Casimir bounds for a Heisenberg magnet on a graph of seven sites and eleven bonds

Site i has spin sᵢ and spin vector Sᵢ (ħ = 1). Enclose the lowest eigenvalue E₀ of
  (a) H = 2S₁·S₂ + 2S₁·S₃ + 2S₂·S₄ + S₂·S₅ + S₂·S₆ + 2S₃·S₄ + S₃·S₅ + S₃·S₆ + 2S₃·S₇ + 2S₅·S₇ + 2S₆·S₇, with spin 2 on sites 1, 2 and 4; 1 on sites 3, 5 and 6; 3/2 on site 7
  (b) H = S₁·S₂ + S₁·S₃ + S₂·S₄ + S₂·S₅ + S₂·S₆ + S₃·S₄ + S₃·S₅ + S₃·S₆ + S₃·S₇ + 2S₅·S₇ + 2S₆·S₇, with all spins 1/2

Bounds are rounded outwards (lower ones down, upper ones up). Percentages come from the rounded numbers as printed.

(a) Giving each term its own lowest eigenvalue, E₀ ≥ −61. Larger blocks can do better, and the addition of angular momenta solves some of them.

If the spins of two groups of sites add up to p ≥ q, the scalar product of their spin vectors is at least −q(p + 1). Allowing stars (a site with some of its neighbours), write H as the sum of the left sides in
  S₂·(S₁ + S₄) ≥ −2·5 = −10
  S₂·(S₁ + S₄ + S₅ + S₆) ≥ −2·7 = −14
  S₃·(S₁ + S₄ + S₇) ≥ −1·(13/2) = −13/2
  S₃·(S₁ + S₄ + S₅ + S₆ + S₇) ≥ −1·(17/2) = −17/2
  2S₇·(S₅ + S₆) ≥ −2·(3/2)·3 = −9
The shared terms add up: 1 + 1 = 2 for S₁·S₂, S₂·S₄, S₁·S₃, S₃·S₄, S₃·S₇. So E₀ ≥ −48.

Over all pairs of a group with total spin S, Σ Sᵢ·Sⱼ = [S(S+1) − Σ sᵢ(sᵢ+1)]/2. Allowing fully connected groups, write H as the sum of the left sides in
  S₂·(S₁ + S₄) ≥ −10
  S₂·(S₁ + S₄ + S₅ + S₆) ≥ −14
  2S₃·(S₁ + S₄) ≥ −2·1·5 = −10
  S₇·(S₅ + S₆) ≥ −(3/2)·3 = −9/2
  S₃·S₅ + S₃·S₇ + S₅·S₇ ≥ (3/4 − 2·2 − 15/4)/2 = −7/2
  S₃·S₆ + S₃·S₇ + S₆·S₇ ≥ −7/2
Here 1 + 1 = 2 for S₁·S₂, S₂·S₄, S₅·S₇, S₆·S₇, S₃·S₇. So E₀ ≥ −91/2 = −45.5. Allowing bipartite blocks (two groups with every bond between them) gains nothing.

For an upper bound, take the state with
  S₁ + S₄ (spin 4) and S₂ + S₃ (spin 3) coupled to spin 1 up, with scalar product −15 and ⟨S₁ᶻ⟩ = ⟨S₄ᶻ⟩ = 5/4, ⟨S₂ᶻ⟩ = −1, ⟨S₃ᶻ⟩ = −1/2
  S₇ and S₅ + S₆ (spin 2) coupled to spin 1/2 up, with scalar product −9/2 and ⟨S₅ᶻ⟩ = ⟨S₆ᶻ⟩ = 1/2, ⟨S₇ᶻ⟩ = −1/2
In a group of sites at its largest spin p, Sᵢ acts as sᵢ/p times the group's spin, and an inner bond gives sᵢsⱼ. The moments follow from a rule: if spins p and q are coupled to total spin S with Sᶻ = S, the first has the mean z component [S(S+1) + p(p+1) − q(q+1)]/(2S + 2). A bond between separate factors of the state gives ⟨Sᵢᶻ⟩⟨Sⱼᶻ⟩. This gives ⟨H⟩ = 2·(−5) + 2·(−5/2) + 2·(−5) + (−1)·(1/2) + (−1)·(1/2) + 2·(−5/2) + (−1/2)·(1/2) + (−1/2)·(1/2) + 2·(−1/2)·(−1/2) + 2·(−9/4) + 2·(−9/4) = −40.

Hence −45.5 ≤ E₀ ≤ −40, a gap of 14% of the trial energy's depth below the spectrum's mean (at 0). Numerically (uncertified) E₀ ≈ −41.1706, so the lower bound has 79% of the slack.

(b) Term by term, E₀ ≥ −39/4.

Allowing stars, write H as the sum of the left sides in
  S₂·(S₁ + S₄ + S₅ + S₆) ≥ −(1/2)·3 = −3/2
  S₃·(S₁ + S₄ + S₅ + S₆ + S₇) ≥ −(1/2)·(7/2) = −7/4
  2S₇·(S₅ + S₆) ≥ −2·(1/2)·2 = −2
So E₀ ≥ −21/4 = −5.25.

Allowing fully connected groups, write H as the sum of the left sides in
  S₂·(S₁ + S₄ + S₅ + S₆) ≥ −3/2
  (1/2)S₃·(S₁ + S₄) ≥ −(1/2)·(1/2)·2 = −1/2
  (1/2)S₃·(S₁ + S₄ + S₅ + S₆) ≥ −(1/2)·(1/2)·3 = −3/4
  (3/2)S₇·(S₅ + S₆) ≥ −(3/2)·(1/2)·2 = −3/2
  (1/2)[S₃·S₅ + S₃·S₇ + S₅·S₇] ≥ (1/2)(3/4 − 3·(3/4))/2 = −3/8
  (1/2)[S₃·S₆ + S₃·S₇ + S₆·S₇] ≥ −3/8
Here 1/2 + 1/2 = 1 for S₁·S₃, S₃·S₄, S₃·S₅, S₃·S₆, S₃·S₇; 3/2 + 1/2 = 2 for S₅·S₇, S₆·S₇. So E₀ ≥ −5. Allowing bipartite blocks gains nothing.

For an upper bound, take a + b + c − d, where a = (1,2)(3,5)(6,7), b = (1,3)(2,6)(5,7), c = (1,3)(2,4)(6,7), d = (2,5)(3,4)(6,7) are products of singlets (↑↓ − ↓↑)/√2, with the free spin up. Between two of them, Sᵢ·Sⱼ is −3/4 or 3/4 times the overlap if their bonds link i to j in an odd or even number of steps, and otherwise 0. So
  ⟨a|H|a⟩ = (3/4)(−1 − 1 − 2) = −3
  ⟨a|b⟩ = 1/4, ⟨a|H|b⟩ = (3/16)(−1 − 1 − 1 − 1 − 1 − 1 + 1 − 2 − 2) = −27/16
  ⟨a|c⟩ = 1/4, ⟨a|H|c⟩ = (3/16)(−1 − 1 − 1 − 1 − 1 − 1 − 2) = −3/2
  ⟨a|d⟩ = −1/4, ⟨a|H|d⟩ = (−3/16)(−1 − 1 − 1 − 1 − 1 − 1 − 2) = 3/2
  ⟨b|H|b⟩ = (3/4)(−1 − 1 − 2) = −3
  ⟨b|c⟩ = 1/4, ⟨b|H|c⟩ = (3/16)(−1 − 1 − 1 − 1 − 2 − 2) = −3/2
  ⟨b|d⟩ = −1/4, ⟨b|H|d⟩ = (−3/16)(−1 − 1 − 1 − 1 − 2 − 2) = 3/2
  ⟨c|H|c⟩ = (3/4)(−1 − 1 − 2) = −3
  ⟨c|d⟩ = −1/4, ⟨c|H|d⟩ = (−3/16)(−1 − 1 − 1 − 1 − 1 − 1 − 2) = 3/2
  ⟨d|H|d⟩ = (3/4)(−1 − 1 − 2) = −3
and ⟨H⟩ = [−3 + 2·(−27/16) + 2·(−3/2) − 2·(3/2) − 3 + 2·(−3/2) − 2·(3/2) − 3 − 2·(3/2) − 3]/[1 + 2·(1/4) + 2·(1/4) − 2·(−1/4) + 1 + 2·(1/4) − 2·(−1/4) + 1 − 2·(−1/4) + 1] = −243/56 ≤ −4.3392.

Hence −5 ≤ E₀ ≤ −4.3392, a gap of 15% of the trial energy's depth below the spectrum's mean (at 0). Numerically E₀ ≈ −4.6658, so the lower bound has 51% of the slack.